Which occupied and virtual blocks of T1 and T2 matter: one C–H σ bond and one Si=C bond of the anion C=[SiH-] with its C–Si bond stretched to 2.05 Å

The anion CH₃Si⁻ (SMILES C=[SiH-]), with its C–Si bond stretched from 1.76 to 2.05 Å. Bond lengths in Å: C–H4 1.10. We keep 6 electrons in 6 localized RHF/6-31G* orbitals, and freeze the other 18. Filled in the mean field: 1 = σ(C–H4), 2 = σ(C–Si), 3 = π(C–Si). Empty: 4 = π*(C–Si), 5 = σ*(C–Si), 6 = σ*(C–H4).

H = Σ h_pq E_pq + ½ Σ (pq|rs)(E_pq E_rs − δ_qr E_ps), where E_pq = a_p†a_q + b_p†b_q, and a and b annihilate up and down electrons. Our bounds are for this finite model, defined by these rounded integrals, with h_pq = h_qp, (pq|rs) = (qp|rs) = (rs|pq) and all others zero. Repulsion integrals under 10 were replaced by their mean field. All energies are in millihartree.
h11 = −2540, h22 = −2386, h33 = −1803, h44 = −1558, h55 = −1536, h66 = −1710, h12 = −170, h15 = −24, h16 = −279, h25 = −398, h26 = −45, h34 = −457, h56 = −51
(11|11) = 681, (11|22) = 375, (11|33) = 346, (11|44) = 314, (11|55) = 318, (11|66) = 633, (22|22) = 578, (22|33) = 392, (22|44) = 367, (22|55) = 457, (22|66) = 398, (33|33) = 349, (33|44) = 333, (33|55) = 338, (33|66) = 349, (44|44) = 351, (44|55) = 348, (44|66) = 320, (55|55) = 417, (55|66) = 334, (66|66) = 638
(12|12) = 15, (13|13) = 20, (14|14) = 18, (15|15) = 12, (16|16) = 154, (23|23) = 46, (24|24) = 18, (25|25) = 106, (26|26) = 24, (34|34) = 107, (35|35) = 17, (36|36) = 13, (45|45) = 24, (46|46) = 14, (56|56) = 15
(11|12) = 25, (11|25) = 99, (11|26) = 36, (11|34) = 132, (22|12) = 15, (22|15) = 18, (22|16) = 90, (22|25) = 94, (22|26) = −13, (22|34) = 79, (33|12) = 12, (33|16) = 64, (33|25) = 53, (33|34) = 69, (44|16) = 63, (44|25) = 31, (44|34) = 31, (55|15) = 14, (55|16) = 71, (55|25) = 43, (55|34) = 31, (66|12) = 18, (66|25) = 112, (66|26) = 25, (66|34) = 135
(12|16) = 14, (12|25) = 12, (12|26) = 15, (12|34) = 10, (12|56) = 10, (13|14) = 18, (13|23) = 14, (13|24) = 10, (13|36) = 13, (13|46) = 14, (14|23) = 15, (14|36) = 13, (14|46) = 14, (15|56) = 10, (16|25) = 42, (16|34) = 42, (16|56) = −10, (23|24) = 16, (23|45) = 28, (23|46) = 10, (24|35) = 16, (25|34) = 80, (26|56) = 16, (36|46) = 13

We want the energy E of the lowest singlet to within 3, using only some blocks of the three-index conditions. A block takes each factor from one class of the mean field's orbitals: occupied (o), {1,2,3}; virtual (v), {4,5,6}. The variational 2-RDM (two-electron reduced density matrix) lower bound, or bootstrap, is a semidefinite program. Its unknowns are the one- and two-body moments (expectation values), and it minimizes ⟨H⟩ under conditions that the true state meets. The moments that it finds, the minimizer, need not be those of any state. They can be taken real, and averaged over spin rotations and the changes of orbitals' signs that leave H unchanged. We start with the sum rules ⟨N⟩ = 6, ⟨E_pq N⟩ = 6⟨E_pq⟩ and ⟨S²⟩ = 0, and with ⟨O†O⟩ ≥ 0 for every O that removes two electrons (the P condition), adds two (Q) or moves one (G). At each step we try further conditions, shortlist them, and from that list keep the cheapest that meets the target, or else the cheapest that gains at least nine tenths as much as the best. A new block can be a matrix of its own, or share one with other blocks, which adds the entries between them. If it joins the last matrix that we kept, we count only the rise in cost.

For orbital 1, say, α1 = a1†a1, β1 = b1†b1, α1′ = 1 − α1, n1 = E11, m1 = 2 − n1, and d1 projects on double occupation. A configuration lists the number of electrons in each orbital. The upper bound comes from a truncated configuration-interaction (CI) trial state, here CI with a fixed number of electrons in each group of orbitals (2 in {1,6}, 2 in {2,5}, 2 in {3,4}), at −7633.63. Its main configurations, with their weights rounded down, are 222000 90.0%, 220200 6.5%, 211110 1.3%, 022002 0.67%, 202020 0.58%, 121101 0.21%. We build several such states with the help of full CI, which is affordable here, and pick one with a small error. Full CI also guides the search, by showing how much is left to gain. Numbers are computed in floating point unless they are called proved. Proved bounds are rounded outwards. Unproved energies and gains can be off by 1 in their last digit, as we round them so that they add up. Working uses the printed numbers, an expectation value given without working uses the unrounded moments, and a 0 may be a small number rounded.

Step 1. P, Q and G give −7640.78, which leaves a gap of 7.15. We show a few of the moments, rounded, in units of 10⁻⁴. We mostly pick ones that differ a lot from the trial state's, or that a test below depends on.
moment | meaning | trial state | minimizer
d6 | σ*(C–H4) doubly occupied | 75 | 103
m1n5 | holes in σ(C–H4) times electrons in σ*(C–Si) | 22 | 136
m1n6 | holes in σ(C–H4) times electrons in σ*(C–H4) | 339 | 421
m2n6 | holes in σ(C–Si) times electrons in σ*(C–H4) | 22 | 142
E21² | a pair from σ(C–H4) to σ(C–Si) | 0 | 104
E31E64 | electrons from σ(C–H4) to π(C–Si) and from π*(C–Si) to σ*(C–H4) | −351 | −521
E52E43 | electrons from σ(C–Si) to σ*(C–Si) and from π(C–Si) to π*(C–Si) | −1948 | −2228
Against the trial state, the minimizer changes the terms of H that move no electrons by +9.5. Among the others, it saves most on moving two electrons from σ(C–Si) and π(C–Si) to π*(C–Si) and σ*(C–Si) (−4.6), then a pair from σ(C–Si) to σ*(C–Si) (−2.2), then a pair from σ(C–H4) to σ*(C–H4) (−2.1).
With K = n4 + n5 + n6 electrons excited, ⟨K(K − 1)⟩/⟨K⟩ would be 1 for double excitations alone. It is 1.07 in the trial state and 1.30 in the minimizer, whose excitations come in larger bunches.

To find the numbered tests, we scan thousands of simple three-index inequalities at the minimizer, and pick a few that it breaks, favouring short ones with a large estimated gain.

Erdahl's T2 condition is ⟨O†O + OO†⟩ ≥ 0 for any sum O of products of a creator followed by two annihilators. The three-body terms cancel.
(1) This tests the amplitude for moving two electrons from σ(C–H4) and π*(C–Si) to π(C–Si) and σ*(C–H4) with the T2 operators u = b6†a1a6 and v = b4†a3a6, writing (u,v) for ⟨u†v + vu†⟩.
(u,u) = ⟨α1α6β6′ + α1′α6′β6⟩ = ⟨α6 − α1′α6 + α1′β6 − α6β6⟩ = 110 − 108 + 102 − 103 = 1
(v,v) = ⟨α3β4′α6 + α3′β4α6′⟩ = ⟨α6 + α3′β4 − α3′α6 − β4α6⟩ = 110 + 751 − 31 − 40 = 790
(u,v) = ⟨−a3†b6†b4a1⟩ = 127
For O = 8u − v, (O,O) = 64(1) + 790 − 16(127) = −1178, which is impossible. The trial state gives 170.

T1 is like T2, but for products of three annihilators.
(2) This tests the amplitude for moving a pair from σ(C–H4) to σ(C–Si) with the T1 operators u = a1b1a6 and v = a2b2a6.
(u,u) = ⟨α1β1α6 + α1′β1′α6′⟩ = ⟨α6 + α1′β1′ − α1′α6 − β1′α6⟩ = 110 + 101 − 108 − 102 = 1
(v,v) = ⟨α2β2α6 + α2′β2′α6′⟩ = ⟨α6 + α2′β2′ − α2′α6 − β2′α6⟩ = 110 + 100 − 33 − 38 = 139
(u,v) = ⟨a2†b2†b1a1⟩ = 52
For O = 4u − v, (O,O) = 16(1) + 139 − 8(52) = −261, which is impossible. The trial state gives 151.

A condition's cost is its number of Lagrange multipliers: one for an equation or inequality, and r(r + 1)/2 for each spin block with r rows, which makes 2034 for P, Q and G. Its least eigenvalue is that of its matrix at the current minimizer, in the moments' units, with a row for each distinct product of operators. Its gain is the rise in the bound when we add it and solve again.
condition | cost | least eigenvalue | gain
T1 on ooo | 37 | 8976 | 0.00
T1 on oov | 423 | −39 | 2.04
T1 on ovv | 423 | −39 | 1.59
T1 on vvv | 37 | 8976 | 0.00
T2 on o†oo | 423 | −4.5 | 0.03
T2 on o†ov | 1863 | −37 | 1.63
T2 on o†vv | 423 | 8950 | 0.00
T2 on v†oo | 423 | 8950 | 0.00
T2 on v†ov | 1863 | −37 | 1.78
T2 on v†vv | 423 | −5.6 | 0.04
We keep T1 on oov, and the gap falls to 5.11.

Step 2.
moment | meaning | trial state | minimizer
d6 | σ*(C–H4) doubly occupied | 75 | 93
m2 | holes in σ(C–Si) | 292 | 371
n5 | electrons in σ*(C–Si) | 292 | 362
m3n6 | holes in π(C–Si) times electrons in σ*(C–H4) | 52 | 112
E52E43 | electrons from σ(C–Si) to σ*(C–Si) and from π(C–Si) to π*(C–Si) | −1948 | −2173

(3) This tests the amplitude for moving two electrons from σ(C–H4) and π(C–Si) to σ(C–Si) and π*(C–Si) with the T1 operators u = a1a3a6, v = a2a3a5 and w = a2a4a6.
(u,u) = ⟨α1α3α6 + α1′α3′α6′⟩ = ⟨α6 + α1′α3′ − α1′α6 − α3′α6⟩ = 107 + 18 − 98 − 27 = 0
(v,v) = ⟨α2α3α5 + α2′α3′α5′⟩ = ⟨α5 + α2′α3′ − α2′α5 − α3′α5⟩ = 181 + 29 − 164 − 45 = 1
(w,w) = ⟨α2α4α6 + α2′α4′α6′⟩ = ⟨α2′ − α2′α4 − α2′α6 + α4α6⟩ = 186 − 51 − 24 + 26 = 137
(u,v) = ⟨a1†a6†a5a2⟩ = 0
(u,w) = ⟨a2†a4†a3a1⟩ = 21
(v,w) = ⟨a4†a6†a5a3⟩ = −5
For O = 9u − 3v − w, (O,O) = 81(0) + 9(1) + 137 − 54(0) − 18(21) + 6(−5) = −262, which is impossible. The trial state gives 121.

(4) This tests the amplitude for moving two electrons from σ(C–H4) and π*(C–Si) to π(C–Si) and σ*(C–H4) with the T2 operators u = b6†a3a6, v = b1†a1a3 and w = b6†a1a4.
(u,u) = ⟨α3α6β6′ + α3′α6′β6⟩ = ⟨α6 − α3′α6 + α3′β6 − α6β6⟩ = 107 − 27 + 29 − 93 = 16
(v,v) = ⟨α1β1′α3 + α1′β1α3′⟩ = ⟨β1′ − α1′β1′ + α1′α3′ − β1′α3′⟩ = 105 − 87 + 18 − 35 = 1
(w,w) = ⟨α1α4β6′ + α1′α4′β6⟩ = ⟨α4 − α1′α4 + α1′β6 − α4β6⟩ = 815 − 32 + 90 − 40 = 833
(u,v) = ⟨a1†b6†b1a6⟩ = 8
(u,w) = ⟨a3†a6†a4a1⟩ = −126
(v,w) = ⟨−a3†b6†b1a4⟩ = −19
For O = 8u − 6v + w, (O,O) = 64(16) + 36(1) + 833 − 96(8) + 16(−126) − 12(−19) = −663, which is impossible. The trial state gives 193.

From here on we list a block on its own only if its least eigenvalue is negative, and among the six lowest for single blocks. We try only a few shared matrices: up to five that add a block to the last matrix that we kept and, from step 3, up to two that pair new blocks of the other type, T1 or T2. Where there are more to choose from, we compare their least eigenvalues, and favour low ones. We solve with 12 conditions, and list 7.
condition | cost | least eigenvalue | gain
T1 on ovv | 423 | −15 | 0.32
T2 on o†ov | 1863 | −9.8 | 0.40
T2 on v†ov | 1863 | −12 | 0.37
T2 on v†vv | 423 | −2.0 | 0.00
T1 on oov and ooo in one matrix | 262 | −14 | 0.22
T1 on oov and ovv in one matrix | 1233 | −34 | 1.14
T1 on oov and vvv in one matrix | 262 | −12 | 0.60
We keep T1 on oov and ovv in one matrix, and the gap falls to 3.97.

Step 3.
moment | meaning | trial state | minimizer
d6 | σ*(C–H4) doubly occupied | 75 | 86
m2 | holes in σ(C–Si) | 292 | 350
n5 | electrons in σ*(C–Si) | 292 | 349
E31E64 | electrons from σ(C–H4) to π(C–Si) and from π*(C–Si) to σ*(C–H4) | −351 | −433
E52E43 | electrons from σ(C–Si) to σ*(C–Si) and from π(C–Si) to π*(C–Si) | −1948 | −2107

(5) This tests the amplitude for moving a pair from π(C–Si) to π*(C–Si) with the T2 operators u = b6†a1a6, v = b4†a3a6 and w = b3†a4a6.
(u,u) = ⟨α1α6β6′ + α1′α6′β6⟩ = ⟨α6 − α1′α6 + α1′β6 − α6β6⟩ = 105 − 96 + 86 − 86 = 9
(v,v) = ⟨α3β4′α6 + α3′β4α6′⟩ = ⟨α6 + α3′β4 − α3′α6 − β4α6⟩ = 105 + 713 − 22 − 32 = 764
(w,w) = ⟨β3′α4α6 + β3α4′α6′⟩ = ⟨1 − β3′ − α4 − α6 + β3′α4 + β3′α6 + α4α6⟩ = 10000 − 794 − 794 − 105 + 713 + 25 + 18 = 9063
(u,v) = ⟨−a3†b6†b4a1⟩ = 95
(u,w) = ⟨−a4†b6†b3a1⟩ = 269
(v,w) = ⟨−a4†b4†b3a3⟩ = 2509
For O = 17u − 5v + w, (O,O) = 289(9) + 25(764) + 9063 − 170(95) + 34(269) − 10(2509) = −1330, which is impossible. The trial state gives 470.

We solve with 12 conditions, and list 6.
condition | cost | least eigenvalue | gain
T2 on o†ov | 1863 | −4.0 | 0.23
T2 on v†ov | 1863 | −4.5 | 0.19
T1 on oov, ovv and ooo in one matrix | 487 | −20 | 0.87
T1 on oov, ovv and vvv in one matrix | 487 | −20 | 0.78
T2 on o†ov and v†oo in one matrix | 3987 | −12 | 0.50
T2 on o†vv and v†ov in one matrix | 3987 | −10 | 0.40
We keep T1 on oov, ovv and ooo in one matrix, and the gap falls to 3.10.

Step 4.
moment | meaning | trial state | minimizer
d6 | σ*(C–H4) doubly occupied | 75 | 84
m2 | holes in σ(C–Si) | 292 | 349
n5 | electrons in σ*(C–Si) | 292 | 350
E31E64 | electrons from σ(C–H4) to π(C–Si) and from π*(C–Si) to σ*(C–H4) | −351 | −378
E52E43 | electrons from σ(C–Si) to σ*(C–Si) and from π(C–Si) to π*(C–Si) | −1948 | −2160
Against the trial state, the minimizer changes the terms of H that move no electrons by +5.4. Among the others, it saves most on moving two electrons from σ(C–Si) and π(C–Si) to π*(C–Si) and σ*(C–Si) (−3.3), then an electron from σ(C–H4) to σ(C–Si) (−1.6), then a pair from σ(C–Si) to σ*(C–Si) (−1.1).

(6) This tests the amplitude for moving two electrons from σ(C–H4) and π*(C–Si) to π(C–Si) and σ*(C–H4) with the T2 operators u = b6†a1a6, v = b4†a3a6 and w = b5†a2a6.
(u,u) = ⟨α1α6β6′ + α1′α6′β6⟩ = ⟨α6 − α1′α6 + α1′β6 − α6β6⟩ = 100 − 93 + 83 − 84 = 6
(v,v) = ⟨α3β4′α6 + α3′β4α6′⟩ = ⟨α6 + α3′β4 − α3′α6 − β4α6⟩ = 100 + 685 − 16 − 24 = 745
(w,w) = ⟨α2β5′α6 + α2′β5α6′⟩ = ⟨α6 + α2′β5 − α2′α6 − β5α6⟩ = 100 + 93 − 16 − 15 = 162
(u,v) = ⟨−a3†b6†b4a1⟩ = 78
(u,w) = ⟨−a2†b6†b5a1⟩ = 8
(v,w) = ⟨−a3†b5†b4a2⟩ = 133
For O = 17u − 2v + w, (O,O) = 289(6) + 4(745) + 162 − 68(78) + 34(8) − 4(133) = −688, which is impossible. The trial state gives 776.

We solve with 10 conditions, and list 5.
condition | cost | least eigenvalue | gain
T2 on o†ov | 1863 | −0.98 | 0.02
T2 on v†ov | 1863 | −3.8 | 0.07
T1 on oov, ovv, ooo and vvv in one matrix | 552 | −5.2 | 0.16
T2 on v†oo and v†ov in one matrix | 3987 | −6.7 | 0.16
T2 on o†ov and v†ov in one matrix | 7371 | −6.5 | 0.19
The last addition has cut the gain of T2 on o†ov from 0.23 to 0.02. We keep T1 on oov, ovv, ooo and vvv in one matrix, and the gap falls to 2.94.

T2′ extends T2 by letting each of its two squares add its own single annihilators, on any of the same orbitals, to O.
These four additions cost 2695, and meet the target. For comparison, P, Q and G would leave 2.94 with all of T1 at a cost of 2695, or 1.72 with all of T2′ at a cost of 30201.

For the conditions that we kept, the Lagrange multipliers write H as a constant plus terms with nonnegative expectation values (a sum-of-squares certificate, too long to print). Rounding them and the trial state, checking in exact arithmetic and rounding the result outwards proves −7636.58 ≤ E ≤ −7633.63.
Evaluating the certificate in the trial state shows where the remaining gap is, rounded so as to add up: 0.18 in P, 0.30 in Q, 1.00 in G and 1.46 in T1 on oov, ovv, ooo and vvv in one matrix. Full CI gives −7635.09, so 1.46 of the gap is the trial state's own error.